Anticommuting sets for nine Pauli strings on five qubits

Each site has a spin ½ with Pauli matrices X, Y, Z, and a string is a product of these. Enclose the lowest eigenvalue E₀ of
  (a) H = Z₁ − Z₂Z₃ − X₂Z₄ − Z₂Z₄ + Z₂Y₄ + X₂Y₅ + Z₄X₅ − X₁Z₂Z₅ − X₁Z₃X₄
  (b) H = −Z₁ − Z₂Z₃ + X₂Z₄ − Z₂Z₄ − Z₂Y₄ − X₂Y₅ + Z₄X₅ − X₁Z₂Z₅ − X₁Z₃X₄
  (c) H = −3Z₁ − 3Z₂Z₃ − X₂Z₄ + 2Z₂Z₄ − Z₂Y₄ + 3X₂Y₅ − 2Z₄X₅ − 2X₁Z₂Z₅ − 3X₁Z₃X₄

Bounds are rounded outwards (lower ones down, upper ones up). Percentages come from the rounded numbers as printed.

(a) Giving each term its own lowest eigenvalue, E₀ ≥ −9. These terms anticommute:
  Z₁ with X₁Z₂Z₅, X₁Z₃X₄
  Z₂Z₃ with X₂Z₄, X₂Y₅
  X₂Z₄ with Z₂Z₄, X₁Z₂Z₅, X₁Z₃X₄
  Z₂Z₄ with Z₂Y₄, X₂Y₅, X₁Z₃X₄
  Z₂Y₄ with X₂Y₅, Z₄X₅, X₁Z₃X₄
  X₂Y₅ with Z₄X₅
  Z₄X₅ with X₁Z₂Z₅, X₁Z₃X₄
A sum Σ aP of mutually anticommuting strings squares to Σ a², so it is at least −√(Σ a²). Splitting the terms into such groups,
  Z₁ − X₁Z₂Z₅ ≥ −√(1 + 1) = −√2
  −X₁Z₃X₄ − X₂Z₄ − Z₂Z₄ ≥ −√(1 + 1 + 1) = −√3
  Z₂Y₄ + Z₄X₅ + X₂Y₅ ≥ −√(1 + 1 + 1) = −√3
  −Z₂Z₃ ≥ −1
and E₀ ≥ −1 − √2 − 2√3 ≥ −5.8784.

Putting a = ⟨P⟩ gives Σ⟨P⟩² ≤ 1 on any such set. These inequalities can be added with weights, even where the sets overlap. The weighted sets
  2 × {Z₂Z₃, X₂Z₄}
  4 × {X₂Z₄, Z₂Z₄, X₁Z₃X₄}
  1 × {Z₂Z₄, Z₂Y₄, X₁Z₃X₄}
  1 × {Z₂Y₄, Z₄X₅, X₁Z₃X₄}
  5 × {Z₁, X₁Z₂Z₅}
  2 × {Z₂Z₃, X₂Y₅}
  4 × {Z₂Y₄, X₂Y₅, Z₄X₅}
add up to 5⟨Z₁⟩² + 4⟨Z₂Z₃⟩² + 6⟨X₂Z₄⟩² + 5⟨Z₂Z₄⟩² + 6⟨Z₂Y₄⟩² + 6⟨X₂Y₅⟩² + 5⟨Z₄X₅⟩² + 5⟨X₁Z₂Z₅⟩² + 6⟨X₁Z₃X₄⟩² ≤ 19. By Cauchy–Schwarz, with each squared coupling divided by its coefficient in that sum,
  ⟨H⟩² ≤ 19·(1/5 + 1/4 + 1/6 + 1/5 + 1/6 + 1/6 + 1/5 + 1/5 + 1/6) = 1957/60,
so E₀ ≥ −5.7112.

For an upper bound, take these blocks side by side (unnormalized, with Z = 1 on ↑):
  |↑↑⟩ + (1 + i)|↑↓⟩ + 6|↓↑⟩ + (−5 − 3i)|↓↓⟩ on sites 1 and 5, with ⟨X₁⟩ = −4/73, ⟨Z₁⟩ = −67/73, ⟨X₅⟩ = −58/73, ⟨Y₅⟩ = −34/73, ⟨X₁Z₅⟩ = 28/73
  7|↑↑⟩ − 2i|↑↓⟩ + 2|↓↑⟩ + i|↓↓⟩ on sites 2 and 4, with ⟨X₂⟩ = 12/29, ⟨Z₂⟩ = ⟨Z₄⟩ = 24/29, ⟨X₄⟩ = 0, ⟨X₂Z₄⟩ = 16/29, ⟨Z₂Y₄⟩ = −16/29, ⟨Z₂Z₄⟩ = 21/29
  |↑⟩ on site 3, with ⟨Z₃⟩ = 1
A term's mean is the product of its parts' means in the blocks. This gives ⟨H⟩ = −67/73 − 24/29 − 16/29 − 21/29 − 16/29 + (12/29)·(−34/73) + (24/29)·(−58/73) − (28/73)·(24/29) ≤ −4.7406.

Hence −5.7112 ≤ E₀ ≤ −4.7406, a gap of 20% of the trial energy's depth below the spectrum's mean (at 0). Numerically (uncertified) E₀ ≈ −5.1460, so the lower bound has 58% of the slack.

(b) Term by term, E₀ ≥ −9. Grouping the terms,
  −Z₁ − X₁Z₂Z₅ ≥ −√(1 + 1) = −√2
  −X₁Z₃X₄ + X₂Z₄ − Z₂Z₄ ≥ −√(1 + 1 + 1) = −√3
  −Z₂Y₄ + Z₄X₅ − X₂Y₅ ≥ −√(1 + 1 + 1) = −√3
  −Z₂Z₃ ≥ −1
and E₀ ≥ −1 − √2 − 2√3 ≥ −5.8784.

The weighted sets
  2 × {Z₂Z₃, X₂Z₄}
  4 × {X₂Z₄, Z₂Z₄, X₁Z₃X₄}
  1 × {Z₂Z₄, Z₂Y₄, X₁Z₃X₄}
  1 × {Z₂Y₄, Z₄X₅, X₁Z₃X₄}
  5 × {Z₁, X₁Z₂Z₅}
  2 × {Z₂Z₃, X₂Y₅}
  4 × {Z₂Y₄, X₂Y₅, Z₄X₅}
add up to 5⟨Z₁⟩² + 4⟨Z₂Z₃⟩² + 6⟨X₂Z₄⟩² + 5⟨Z₂Z₄⟩² + 6⟨Z₂Y₄⟩² + 6⟨X₂Y₅⟩² + 5⟨Z₄X₅⟩² + 5⟨X₁Z₂Z₅⟩² + 6⟨X₁Z₃X₄⟩² ≤ 19. By Cauchy–Schwarz,
  ⟨H⟩² ≤ 19·(1/5 + 1/4 + 1/6 + 1/5 + 1/6 + 1/6 + 1/5 + 1/5 + 1/6) = 1957/60,
so E₀ ≥ −5.7112.

For an upper bound, take these blocks side by side:
  6|↑↑⟩ + (−5 − 3i)|↑↓⟩ + |↓↑⟩ + (1 + i)|↓↓⟩ on sites 1 and 5, with ⟨X₁⟩ = −4/73, ⟨Z₁⟩ = 67/73, ⟨X₅⟩ = −58/73, ⟨Y₅⟩ = −34/73, ⟨X₁Z₅⟩ = 28/73
  7|↑↑⟩ + 2i|↑↓⟩ − 2|↓↑⟩ + i|↓↓⟩ on sites 2 and 4, with ⟨X₂⟩ = −12/29, ⟨Z₂⟩ = ⟨Z₄⟩ = 24/29, ⟨X₄⟩ = 0, ⟨X₂Z₄⟩ = −16/29, ⟨Z₂Y₄⟩ = 16/29, ⟨Z₂Z₄⟩ = 21/29
  |↑⟩ on site 3, with ⟨Z₃⟩ = 1
This gives ⟨H⟩ = −67/73 − 24/29 − 16/29 − 21/29 − 16/29 − (−12/29)·(−34/73) + (24/29)·(−58/73) − (28/73)·(24/29) ≤ −4.7406.

Hence −5.7112 ≤ E₀ ≤ −4.7406, a gap of 20% of the trial energy's depth below the spectrum's mean (at 0). Numerically E₀ ≈ −5.0966, so the lower bound has 63% of the slack.

(c) Term by term, E₀ ≥ −20. Grouping the terms,
  −3Z₁ − 2X₁Z₂Z₅ ≥ −√(9 + 4) = −√13
  −3Z₂Z₃ + 3X₂Y₅ ≥ −√(9 + 9) = −3√2
  −3X₁Z₃X₄ − X₂Z₄ + 2Z₂Z₄ ≥ −√(9 + 1 + 4) = −√14
  −Z₂Y₄ − 2Z₄X₅ ≥ −√(1 + 4) = −√5
and E₀ ≥ −3√2 − √5 − √13 − √14 ≥ −13.8260.

The weighted sets
  1 × {Z₁, X₁Z₃X₄}
  5 × {X₂Z₄, Z₂Z₄, X₁Z₃X₄}
  3 × {Z₂Y₄, Z₄X₅, X₁Z₃X₄}
  6 × {Z₁, X₁Z₂Z₅}
  7 × {Z₂Z₃, X₂Y₅}
  2 × {Z₂Y₄, X₂Y₅, Z₄X₅}
add up to 7⟨Z₁⟩² + 7⟨Z₂Z₃⟩² + 5⟨X₂Z₄⟩² + 5⟨Z₂Z₄⟩² + 5⟨Z₂Y₄⟩² + 9⟨X₂Y₅⟩² + 5⟨Z₄X₅⟩² + 6⟨X₁Z₂Z₅⟩² + 9⟨X₁Z₃X₄⟩² ≤ 24. By Cauchy–Schwarz,
  ⟨H⟩² ≤ 24·(9/7 + 9/7 + 1/5 + 4/5 + 1/5 + 9/9 + 4/5 + 4/6 + 9/9) = 1216/7,
so E₀ ≥ −13.1801.

For an upper bound, start from the uniform mixture with Z₁ = Z₂Z₃ = Z₄X₅ = 1, Z₂Z₄ = −1. With c = cos θ and s = sin θ, U = exp(iθG/2) has U†PU = cP + i·sPG if P anticommutes with G. Apply U in turn for
  G = Y₂Z₃Y₅, c₁ = 12/13, s₁ = 5/13
  G = Y₁Z₃X₄, c₂ = 12/13, s₂ = −5/13
  G = Y₁Z₂Z₅, c₃ = 24/25, s₃ = −7/25
  G = X₄, c₄ = 24/25, s₄ = −7/25
Only products of the fixed strings have nonzero means in the starting state, so ⟨Z₁⟩ = c₂c₃ = 288/325, ⟨Z₂Z₃⟩ = c₁ = 12/13, ⟨X₂Z₄⟩ = −s₁s₂s₃s₄ = 49/4225, ⟨Z₂Z₄⟩ = −c₁c₂c₄ = −3456/4225, ⟨Z₂Y₄⟩ = −c₁c₂s₄ = 1008/4225, ⟨X₂Y₅⟩ = −s₁ = −5/13, ⟨Z₄X₅⟩ = c₁c₂c₃c₄ = 82944/105625, ⟨X₁Z₂Z₅⟩ = −c₂s₃ = 84/325, ⟨X₁Z₃X₄⟩ = −s₂c₃ = 24/65. This gives ⟨H⟩ = −3·(288/325) − 3·(12/13) − 49/4225 + 2·(−3456/4225) − 1008/4225 + 3·(−5/13) − 2·(82944/105625) − 2·(84/325) − 3·(24/65) ≤ −11.6628.

Hence −13.1801 ≤ E₀ ≤ −11.6628, a gap of 13% of the trial energy's depth below the spectrum's mean (at 0). Numerically E₀ ≈ −12.1142, so the lower bound has 70% of the slack.